Bazley's matrices for the lowest ³Fᵒ state of Si¹²⁺

In the continuum, with a fixed nucleus, in units of 1/14 bohr and 196 hartree,
H = p₁²/2 + p₂²/2 − 1/r₁ − 1/r₂ + 1/(14r₁₂).
Bound E, the bottom of the spectrum with L = 3, S = 1 and odd parity.

Final and intermediate bounds are rounded outwards (lower ones down, upper ones up), with their coefficients rounded in the safe direction. Gaps come from the printed bounds.

1. No repulsion. The lowest ³Fᵒ levels Eₖ are −17/32 (1s4f), −13/25 (1s5f), −37/72 (1s6f) and −25/49 (1s7f), with the continuum at −1/2, so E ≥ −0.53125. The radial functions, before normalizing, are
1s: e^(−r); 4f: r³e^(−r/4); 5f: (20r³ − r⁴)e^(−r/5); 6f: (648r³ − 54r⁴ + r⁵)e^(−r/6).

2. The matrix B of r₁₂. With x < y the two radii, r₁₂'s Legendre series contains (x²/(3y) + y)P₀ and (x⁵/(9y⁴) − x³/(5y²))P₃. Call their direct and exchange radial integrals Dₖ and Xₖ. For example, the 1s cloud, spherically averaged, lies at a mean distance r + 1/r − (1/r + 1/2)e^(−2r) from a point at radius r.
B₁₁ = D₀ − X₃/7 ≈ 18.0625, with D₀ ≈ 18.0625, X₃ ≈ −0.000048
B₁₂ = D₀ − X₃/7 ≈ −5.30122, with D₀ ≈ −5.30123, X₃ ≈ −0.000042
B₂₂ = D₀ − X₃/7 ≈ 31.5400, with D₀ ≈ 31.5400, X₃ ≈ −0.000037
B₁₃ = D₀ − X₃/7 ≈ −1.94840, with D₀ ≈ −1.948401, X₃ ≈ −0.000035
B₂₃ = D₀ − X₃/7 ≈ −9.00306, with D₀ ≈ −9.00306, X₃ ≈ −0.000031
B₃₃ = D₀ − X₃/7 ≈ 48.0278, with D₀ ≈ 48.0278, X₃ ≈ −0.000026

3. Projecting the repulsion. On any span of these states, 1/(14r₁₂) ≥ B⁻¹/14 by Cauchy–Schwarz, while states outside it keep at least the next bare level. With 1s4f alone, B₁₁ ≤ 18.063 gives E ≥ min(−17/32 + 1/(14·18.063), −13/25) ≥ −0.527296.
For more states, let M = 14B + diag(1/(Eₖ − e)). By Sylvester's law of inertia, the projected operator has as many levels below e as there are Eₖ < e, less the number of M's negative pivots. Each M below comes from the rounded B, and its pivots have the same signs with the exact B.
With 1s5f added, at e = −0.527142, above one bare level, M ≈ [9.4475, −74.21708; −74.21708, 581.5768] has pivots 9.45, −1.45. So E ≥ −0.527142.
With 1s6f added, at e = −0.527098, above one bare level, M ≈ [12.0272, −74.21708, −27.27760; −74.21708, 582.4448, −126.04284; −27.27760, −126.04284, 748.0945] has pivots 12.0, 124, −9.95. So E ≥ −0.527098.
Likewise, at e = −0.517445, above two bare levels, M ≈ [180.4375, −74.21708, −27.27760; −74.21708, 50.1706, −126.04284; −27.27760, −126.04284, 953.5953] has pivots 180, 19.6, −9.66, so the second ³Fᵒ level is at least −0.517445.

4. A trial state. Couple the orbitals e^(−13r) (s) and r³e^(−3r) (f), which have ⟨p²⟩ = 169 and 9, and ⟨1/r⟩ = 13 and 3/4.
The first has the potential 1/r − (1/r + 13)e^(−26r), which over the second's radial density (8748r⁸/35)e^(−6r) gives F⁰ ≈ 3/4 − 0.0000011 − 0.0000037 ≈ 0.749995. Slater's other integral is G³ ≈ 0.000108, and 1/r₁₂ gives F⁰ − G³/7 ≈ 0.749980.
Multiplying the exponents by t gives ⟨H⟩ ≤ 89t² − 13.69643t, whose minimum at t ≈ 0.07695 proves E ≤ −0.526944.

Result: −0.527098 ≤ E ≤ −0.526944. Relative to the trial energy's rise above step 1, 0.004306, the gaps are 8.2% (one state), 4.6% (two states) and 3.6% (three states). Removing the outer particle within this sector takes between 5.281 and 5.312 hartrees.

Second case. Bazley's matrices for the lowest ³Fᵒ state of Ar¹⁶⁺. With a fixed nucleus, in units of 1/18 bohr and 324 hartree,
H = p₁²/2 + p₂²/2 − 1/r₁ − 1/r₂ + 1/(18r₁₂).

1. No repulsion. As in the last case.

2. The matrix B of r₁₂. As in the last case.

3. Projecting the repulsion. On any span of these states, 1/(18r₁₂) ≥ B⁻¹/18 by Cauchy–Schwarz, while states outside it keep at least the next bare level. With 1s4f alone, B₁₁ ≤ 18.063 gives E ≥ min(−17/32 + 1/(18·18.063), −13/25) ≥ −0.528175.
For more states, let M = 18B + diag(1/(Eₖ − e)).
With 1s5f added, at e = −0.528045, above one bare level, M ≈ [13.1125, −95.42196; −95.42196, 692.0208] has pivots 13.1, −2.38. So E ≥ −0.528045.
With 1s6f added, at e = −0.528007, above one bare level, M ≈ [16.7685, −95.42196, −35.07120; −95.42196, 692.6107, −162.05508; −35.07120, −162.05508, 935.3314] has pivots 16.8, 150, −12.1. So E ≥ −0.528007.
Likewise, at e = −0.518014, above two bare levels, M ≈ [249.5735, −95.42196, −35.07120; −95.42196, 64.1953, −162.05508; −35.07120, −162.05508, 1106.9181] has pivots 250, 27.7, −9.01, so the second ³Fᵒ level is at least −0.518014.

4. A trial state. Couple the orbitals e^(−17r) (s) and r³e^(−4r) (f), which have ⟨p²⟩ = 289 and 16, and ⟨1/r⟩ = 17 and 1.
The first has the potential 1/r − (1/r + 17)e^(−34r), which over the second's radial density (1048576r⁸/315)e^(−8r) gives F⁰ ≈ 1 − 0.0000017 − 0.0000056 ≈ 0.999993. Slater's other integral is G³ ≈ 0.000162, and 1/r₁₂ gives F⁰ − G³/7 ≈ 0.999970.
Multiplying the exponents by t gives ⟨H⟩ ≤ 152.5t² − 17.94444t, whose minimum at t ≈ 0.05883 proves E ≤ −0.527873.

Result: −0.528007 ≤ E ≤ −0.527873. Relative to the trial energy's rise above step 1, 0.003377, the gaps are 8.9% (one state), 5.1% (two states) and 4.0% (three states). Removing the outer particle within this sector takes between 9.030 and 9.075 hartrees.

Third case. Bazley's matrices for the lowest ³Fᵒ state of Fe²⁴⁺. With a fixed nucleus, in units of 1/26 bohr and 676 hartree,
H = p₁²/2 + p₂²/2 − 1/r₁ − 1/r₂ + 1/(26r₁₂).

1. No repulsion. As in the last case.

2. The matrix B of r₁₂. As in the last case.

3. Projecting the repulsion. On any span of these states, 1/(26r₁₂) ≥ B⁻¹/26 by Cauchy–Schwarz, while states outside it keep at least the next bare level. With 1s4f alone, B₁₁ ≤ 18.063 gives E ≥ min(−17/32 + 1/(26·18.063), −13/25) ≥ −0.529121.
For more states, let M = 26B + diag(1/(Eₖ − e)).
With 1s5f added, at e = −0.529025, above one bare level, M ≈ [20.1868, −137.83172; −137.83172, 930.8433] has pivots 20.2, −10.2. So E ≥ −0.529025.
With 1s6f added, at e = −0.528996, above one bare level, M ≈ [25.9693, −137.83172, −50.65840; −137.83172, 931.2005, −234.07956; −50.65840, −234.07956, 1314.9168] has pivots 26.0, 200, −50.8. So E ≥ −0.528996.
Likewise, at e = −0.518627, above two bare levels, M ≈ [390.4045, −137.83172, −50.65840; −137.83172, 91.7079, −234.07956; −50.65840, −234.07956, 1459.7774] has pivots 390, 43.0, −21.6, so the second ³Fᵒ level is at least −0.518627.

4. A trial state. Couple the orbitals e^(−21r) (s) and r³e^(−5r) (f), which have ⟨p²⟩ = 441 and 25, and ⟨1/r⟩ = 21 and 5/4.
The first has the potential 1/r − (1/r + 21)e^(−42r), which over the second's radial density (1562500r⁸/63)e^(−10r) gives F⁰ ≈ 5/4 − 0.0000023 − 0.0000076 ≈ 1.24999. Slater's other integral is G³ ≈ 0.00022, and 1/r₁₂ gives F⁰ − G³/7 ≈ 1.24996.
Multiplying the exponents by t gives ⟨H⟩ ≤ 233t² − 22.20192t, whose minimum at t ≈ 0.04764 proves E ≤ −0.528889.

Result: −0.528996 ≤ E ≤ −0.528889. Relative to the trial energy's rise above step 1, 0.002361, the gaps are 9.8% (one state), 5.8% (two states) and 4.5% (three states). Removing the outer particle within this sector takes between 19.528 and 19.602 hartrees.